Counting the bound states of the well 1/(1 + r⁸)

In the continuum in three dimensions, H = −∇² + V(r) (ħ = 1, mass ½), with V(r) = −60/(1 + r⁸). For E = 0, −20 and −40, limit the number N(ℓ) of levels below E with angular momentum ℓ, and the total Σ(2ℓ + 1)N(ℓ).

Limits and their constants are rounded outwards to the digits shown (lower ones down, upper ones up), before being turned into whole counts. The tables' limits and the percentages come from the printed numbers.

In t = ln r, N(ℓ) counts the levels of −d²/dt² − q below −λ², where λ = ℓ + ½ and q = r²(E − V). At E = 0, q = 60r²/(1 + r⁸), which peaks at r ≈ 0.87. As q ≤ 34.2 ≤ 6.5², only ℓ ≤ 5 can count (Hardy). Each nodal interval needs its own share of ∫q₊^p dt, where q₊ = max(q, 0) (Bargmann for p = 1, otherwise Glaser–Martin–Grosse–Thirring):
∫q₊ dt ≈ 33.322, times 1/2, gives N ≤ 16.67/λ
∫q₊² dt = 225π ≈ 706.86, times 3/16, gives N ≤ 132.6/λ³
∫q₊⁴ dt = 540000, times 945/8192, gives N ≤ 62300/λ⁷
∫√q₊ dt ≈ 9.7558, times 2/π, gives N ≤ 6.22, as V is monotonic (Calogero–Cohn)
Solvable wells in t, with y ∝ r^b, give both limits. Morse's c + A(2y − y²) has ⌈(√A − √(λ² − c))/|b| − ½⌉ levels. Pöschl and Teller's c + Ay/(1 + y)² has ⌈(√(A + b²/4) − 2√(λ² − c))/b − ½⌉ levels. A negative count means none. Interval arithmetic proves:
(a) Aimed at ℓ = 4, y = (r/0.87)^(5/4) allows q ≥ −54.37 + 87(2y − y²), so N ≥ ⌈6.961 − 4√(λ² + 54.37)/5⌉.
(b) Aimed at ℓ = 0, y = (r/0.94)² allows q ≥ −0.04 + 26(2y − y²), so N ≥ ⌈2.049 − √(λ² + 0.04)/2⌉.
(c) Aimed at ℓ = 4, y = (r/0.84)⁶ allows q ≤ 11.63 + 96y/(1 + y)², so N ≤ ⌈1.208 − √(λ² − 11.63)/3⌉ for λ² > 11.63.
(d) Aimed at ℓ = 0, y = (r/0.72)³ allows q ≤ 0.19 + 156y/(1 + y)², so N ≤ ⌈3.694 − 2√(λ² − 0.19)/3⌉.
The table has the three integral limits that depend on λ, which are to be rounded down, and the lettered ones, which are to be rounded up. Then come the range that all the limits prove, Calogero and Cohn's included, and the true N from a validated node count.
ℓ | p=1 | p=2 | p=4 | (a) | (b) | (c) | (d) | proved | N
0 | 33.4 | 1070 | 7980000 | 1.04 | 1.77 | none | 3.54 | 2–4 | 3
1 | 11.2 | 39.3 | 3650 | 0.94 | 1.29 | none | 2.74 | 2–3 | 2
2 | 6.67 | 8.49 | 103 | 0.73 | 0.79 | none | 2.06 | 1–3 | 2
3 | 4.77 | 3.10 | 9.69 | 0.43 | 0.29 | 0.95 | 1.38 | 1 | 1
4 | 3.71 | 1.46 | 1.67 | 0.05 | −0.21 | 0.23 | 0.71 | 1 | 1
5 | 3.04 | 0.80 | 0.41 | −0.40 | −0.71 | −0.23 | 0.04 | 0 | 0
The total, 35, is bracketed by 2 + 6 + 5 + 7 + 9 = 29 and 4 + 9 + 15 + 7 + 9 = 44. For ℓ ≤ 5, Bargmann alone allows 184, and all the integrals 84. Numerically, as λ rises from ½, N drops at λ ≈ 1.00, 2.75 and 4.80. These have Σλ ≈ 8.55 and Σλ³ ≈ 132.4, which are 51% and 99.8% of their Lieb–Thirring limits, 16.67 and 132.6.

At E = −20, q = 60r²/(1 + r⁸) − 20r², which peaks at r ≈ 0.81 and vanishes at 1.09. As q ≤ 20.1 ≤ 4.5², only ℓ ≤ 3 can count. The integrals are about 16.459, 210.26, 56333 and 6.0961, so N ≤ 8.230/λ, 39.43/λ³, 6499/λ⁷ and 3.89.
(a) Aimed at ℓ = 0, y = (r/0.81)^(5/2) allows q ≥ −0.02 + 19(2y − y²), so N ≥ ⌈1.243 − 2√(λ² + 0.02)/5⌉.
(b) Aimed at ℓ = 2, y = (r/0.74)⁶ allows q ≤ 4.82 + 72y/(1 + y)², so N ≤ ⌈1.000 − √(λ² − 4.82)/3⌉ for λ² > 4.82.
(c) Aimed at ℓ = 0, y = (r/0.71)³ allows q ≤ 0.18 + 84y/(1 + y)², so N ≤ ⌈2.596 − 2√(λ² − 0.18)/3⌉.
ℓ | p=1 | p=2 | p=4 | (a) | (b) | (c) | proved | N
0 | 16.5 | 316 | 832000 | 1.03 | none | 2.42 | 2–3 | 2
1 | 5.49 | 11.7 | 381 | 0.64 | none | 1.64 | 1–2 | 1
2 | 3.30 | 2.53 | 10.7 | 0.24 | 0.61 | 0.96 | 1 | 1
3 | 2.36 | 0.92 | 1.02 | −0.16 | 0.10 | 0.28 | 0 | 0
The total, 10, is bracketed by 2 + 3 + 5 = 10 and 3 + 6 + 5 = 14.

At E = −40, q = 60r²/(1 + r⁸) − 40r², which peaks at r ≈ 0.72 and vanishes at 0.917. As q ≤ 8.28 ≤ 3.5², only ℓ ≤ 2 can count. The integrals are about 6.4107, 33.365, 1507.0 and 3.7536, so N ≤ 3.206/λ, 6.256/λ³, 173.9/λ⁷ and 2.39.
(a) Aimed at ℓ = 0, y = (r/0.68)^(5/2) allows q ≥ −0.02 + 6.9(2y − y²), so N ≥ ⌈0.550 − 2√(λ² + 0.02)/5⌉.
(b) Aimed at ℓ = 2, y = (r/0.72)⁴ allows q ≤ 1 + 29.2y/(1 + y)², so N ≤ ⌈0.941 − √(λ² − 1)/2⌉ for λ² > 1.
(c) Aimed at ℓ = 0, y = (r/0.67)³ allows q ≤ 0.1 + 33.6y/(1 + y)², so N ≤ ⌈1.496 − 2√(λ² − 0.1)/3⌉.
ℓ | p=1 | p=2 | p=4 | (a) | (b) | (c) | proved | N
0 | 6.42 | 50.1 | 22300 | 0.34 | none | 1.24 | 1–2 | 1
1 | 2.14 | 1.86 | 10.2 | −0.06 | 0.39 | 0.52 | 0–1 | 1
2 | 1.29 | 0.41 | 0.29 | −0.46 | −0.20 | −0.15 | 0 | 0
The total, 4, is bracketed by 1 and 2 + 3 = 5.